Delsarte–Yudin bounds for 13 particles on a circle with the flat-topped repulsion exp(−(r/1.5)⁴)

N = 13 classical particles lie on the unit circle in ℝ², and r is the chord between two. The energy E sums exp(−(r/1.5)⁴) over all 78 pairs, and E₀ is its minimum. Particles may coincide.

Bounds are rounded outwards (lower ones down, upper ones up). Gaps and the slack on the trial come from the printed bounds, and shares of the slack are rounded so that they add up.

Write exp(−(r/1.5)⁴) as f(t), with t = x·y = 1 − r²/2. For a pair at the angle θ put P_k(t) = cos kθ. By the addition theorem, each structure factor S_k = 1 + (2/13) Σ_pairs P_k(t) is a sum of squares. For h = Σ c_k P_k,
E = 84.5 c₀ − 6.5 h(1) + Σ_pairs (f − h) + 6.5 Σ_(k≥1) c_k S_k,
so E₀ ≥ 84.5 c₀ − 6.5 h(1) if h ≤ f and c₁, c₂, … ≥ 0. Numerically f = 0.502 + 0.534 P₁ + 0.0325 P₂ − 0.0576 P₃ − 0.0149 P₄ + 0.00201 P₅ + 0.00124 P₆ + … The negative P₃ term rules out h = f.

Linear programs find h, and interval arithmetic proves h ≤ f. The dual optimum (uncertified) gives a particle w partners at each contact point t, and its first negative S_k shows the least degree worth trying next.
degree | t (w) with w ≥ 0.01 | f(t) | lower bound | next S_k ≤ −0.002 (k ≤ 30) | seconds
1 | −0.261 (10.3), 1 (1.7) | 0.285, 1 | 30.06 | S₂ = −6.2 | 0.01
2 | −0.5 (8.7), 1 (3.3) | 0.169, 1 | 31.187 | – | 0.03

The best of 300 descents puts the particles on 3 sites, to within r = 0.02: 1 site holding 5 and 2 sites holding 4. Pairs of sites lie at t = −0.532 (×2), −0.435 (×1). Its S_k start 0.043, 0.18, 13, 4.3×10⁻⁵, 0.42, 13. Its verified energy gives 31.187 ≤ E₀ ≤ 31.414. Random positions average 39.189, so the correlation energy (the amount that the upper bound saves) is 7.775. Relative to the correlation energy, the gap is 17% at degree 1 and 2.9% at 2.

A short certificate is exactly
h = 0.4459 + 0.503 P₁ + 0.051 P₂,
with h ≤ f proved on 10 subintervals. It has h(1) = 0.9999 against f(1) = 1, so E₀ ≥ 31.179. Its slack on the trial is 0.235. From unrounded values, the S_k supply 85.2% of that, including S₁ (60.0%) and S₂ (25.2%). The table shares out the rest, assigning the trial's pairs to the nearest local minimum of f − h.
t | P₁, P₂ | f | h | pairs | share of slack
−0.499 | −0.499, −0.502 | 0.1694 | 0.1693 | 56 | 13.9%
1 | 1, 1 | 1.0000 | 0.9999 | 22 | 0.9%

The same h gives E₀ ≥ 0.22295N² − 0.49995N for every N.
N | lower | trial's sites × occupancy | upper
11 | 21.477 | 2×4 + 1×3 | 21.698
12 | 26.10540 | 3×4 | 26.11264
13 | 31.179 | 1×5 + 2×4 | 31.414
14 | 36.698 | 2×5 + 1×4 | 36.925
15 | 42.6645 | 3×5 | 42.6760

Must particles come close? If all pairs have r ≥ r₀, h ≤ f is only needed there, and degree 30 gives E ≥ 31.193 for r₀ = 0.02, E ≥ 31.226 for r₀ = 0.05 and E ≥ 31.595 for r₀ = 0.1. The last exceeds the upper bound, so every ground state has a pair with r < 0.1.